First hole band in a continuum model of twisted bilayer MoTe₂ at 2°

Take a moiré period of 10.1 nm and a mass of 0.6 mₑ, rounded so that a wave p = (h, j), in reciprocal vectors 60° apart, costs 33|p|² = 33(h² + hj + j²) meV. Summing over g = (1, 0), (−1, 1), (0, −1), and with illustrative couplings, one valley's holes see −42 Σ cos(g·r + 108°) in layer 1 and −42 Σ cos(g·r − 108°) in layer 2. Tunnelling out of layer 2 multiplies by −24 Σ exp(iq·r), over q = (−1/3, −1/3), (2/3, −1/3), (−1/3, 2/3). Bloch vector k has p = k + G + K in layer 1 and k + G − K in layer 2, with K = (1/3, 1/3). G is any reciprocal vector. With bands E₁(k) ≤ E₂(k) ≤ …, bound the first one's width W and the gap Δ = min E₂ − max E₁, and test whether the band is topological.

Bounds not marked as approximate are rounded outwards (lower ones down, upper ones up), scaled squared distances up and margins down. Percentages and bounds on W and Δ come from the printed numbers.

The potential is at least −123.3 and the tunnelling at most 72 in norm, so H ≥ 33|p|² − 195.3. Using that on the waves beyond a cutoff, in the Schur complement, gives a lower matrix to set against Ritz's. At Γ and ±K, combine each wave with its turns by 120°, which takes (1, 0) to (−1, 1), and by 240°, weighted by 1, ωᵐ and ω²ᵐ, with ω = exp(2πi/3). H conserves this rotation index m, and the waves with |p|² ≤ 1/3 give these small matrices:

k | m | layer: diagonal entry | size of coupling | lowest level ≤ | with more waves
Γ | 0 | 1: 11 − 42 cos 108° ≈ 23.98; 2: 11 − 42 cos 108° ≈ 23.98 | 48 | −24.02 | [−33.26, −33.25]
Γ | 1 | 1: 11 − 42 cos 228° ≈ 39.103; 2: 11 − 42 cos 228° ≈ 39.103 | 24 | 15.11 | [−32.11, −32.10]
Γ | 2 | 1: 11 − 42 cos 348° ≈ −30.08; 2: 11 − 42 cos 348° ≈ −30.08 | 24 | −54.08 | [−69.18, −69.17]
K | 0 | 1: 11 − 42 cos 108° ≈ 23.98; 2: 0 | 24√3 | −31.27 | [−67.56, −67.55]
K | 1 | 1: 11 − 42 cos 348° ≈ −30.08 | – | −30.08 | [−67.05, −67.04]
K | 2 | 1: 11 − 42 cos 228° ≈ 39.103 | – | 39.11 | [−28.58, −28.57]

Inversion with the layers swapped gives −K the levels of K, with the same m. In the whole zone |k| ≤ 1/√3, and one lower matrix serves for all levels below −63 if the omitted waves lie higher:

waves | omitted waves at least | upper − lower for E₁ and E₂ at the corners
24 | 33(√(13/3) − 1/√3)² − 195.3 ≈ −121 | no bound
42 | 33(√(19/3) − 1/√3)² − 195.3 ≈ −71 | no bound
72 | 33(√(31/3) − 1/√3)² − 195.3 ≈ 34 | up to about 0.18
108 | 33(√(49/3) − 1/√3)² − 195.3 ≈ 201 | up to about 0.0021
180 | 33(√(76/3) − 1/√3)² − 195.3 ≈ 460 | up to about 2.7×10⁻⁶

The symmetry k → −k, the rotations and a mirror with complex conjugation leave 1/12 of the zone, a triangle with corners Γ = (0, 0), M = (1/2, 0) and K = (1/3, 1/3). Cut it into cells, and let μ ≤ E₁ be the lower matrix's least eigenvalue. For any point c, μ − 33|k − c|² is concave in k, so its least value at the corners bounds the whole cell. With rounded entries, four triangles give E₁ ≥ −69.53:

corners | μ there | c | 33 × squared distance to c | least difference
Γ, (1/4, 0), (1/12, 1/12) | −69.18, −68.78, −69.04 | (0.1, 0) | 0.33, 0.75, 0.20 | −69.53
(1/12, 1/12), (1/4, 0), (1/6, 1/6) | −69.04, −68.78, −68.64 | (0.14, 0.07) | 0.09, 0.31, 0.42 | −69.13
(1/6, 1/6), M, K | −68.64, −68.06, −67.56 | (0.3, 0.14) | 0.50, 1.05, 1.49 | −69.14
(1/4, 0), M, (1/6, 1/6) | −68.78, −68.06, −68.64 | (0.3, 0.07) | 0.36, 1.02, 0.47 | −69.14

From above, freeze each cell's lowest state at its centre. Its energy is convex in k, so the corners prove E₁ ≤ −66.56, as the worst cell keeps the better bound that the same test gave on a larger cell, from which it was cut:

corners | frozen state's energy there | bound kept from a larger cell
Γ, (1/4, 0), (1/6, 1/6) | −68.36, −68.52, −68.20 | –
(1/6, 1/6), (1/3, 1/12), K | −68.13, −68.04, −66.43 | −66.56 on (1/6, 1/6), M, K
(1/4, 0), M, (1/6, 1/6) | −68.50, −66.90, −68.17 | –
(1/3, 1/12), M, K | −67.93, −67.59, −66.58 | –

E₂ is bounded from below like E₁, after adding to the lower matrix a large multiple of the projector on the centre's lowest state, which has rank one. Conversely, E₁ ≤ −69.17085 at Γ, E₁ ≥ −67.55172 at K and E₂ ≤ −67.04979 at K, so Δ ≤ 0.50193 and W ≥ 1.61913. The slack is the distance to that, as a share of it. Now bisect the worst cell repeatedly, each half keeping its parent's bound if that is better. Here the corner values and distances aren't rounded.

triangles, at most | min E₁ ≥ | max E₁ ≤ | min E₂ ≥ | W ≤ | slack | time
4 | −69.51 | −66.56 | −67.62 | 2.95 | 82% | 1.0 s
16 | −69.171 | −67.482 | −67.071 | 1.689 | 4.3% | 4.1 s
64 | −69.17094 | −67.55171 | −67.04980 | 1.61923 | 0.0062% | 11 s

So 1.61913 ≤ W ≤ 1.61923 and 0.50191 ≤ Δ ≤ 0.50193 meV. The band is isolated, with Δ/W ≥ 0.30, and has m = 2, 0 and 0 at Γ, K and −K. Up to sign, their sum is the Chern number modulo 3, so it isn't zero.

As the bias (half of which is added to layer 1, and half taken from the last layer) varies from its 0 meV, these are the lowest state's m and the least margin by which it lies below the next:

bias | Γ | K | −K
0 | 2, by 4.5 | 0, by 0.50 | 0, by 0.50
5 | 2, by 6.5 | 0, by 5.1 | 1, by 4.1
15 | 2, by 14 | 0, by 14 | 1, by 13
40 | 2, by 38 | 0, by 37 | 1, by 34
80 | 2, by 48 | 0, by 49 | 1, by 46

So bands 1 and 2 touch at −K between 0 and 5.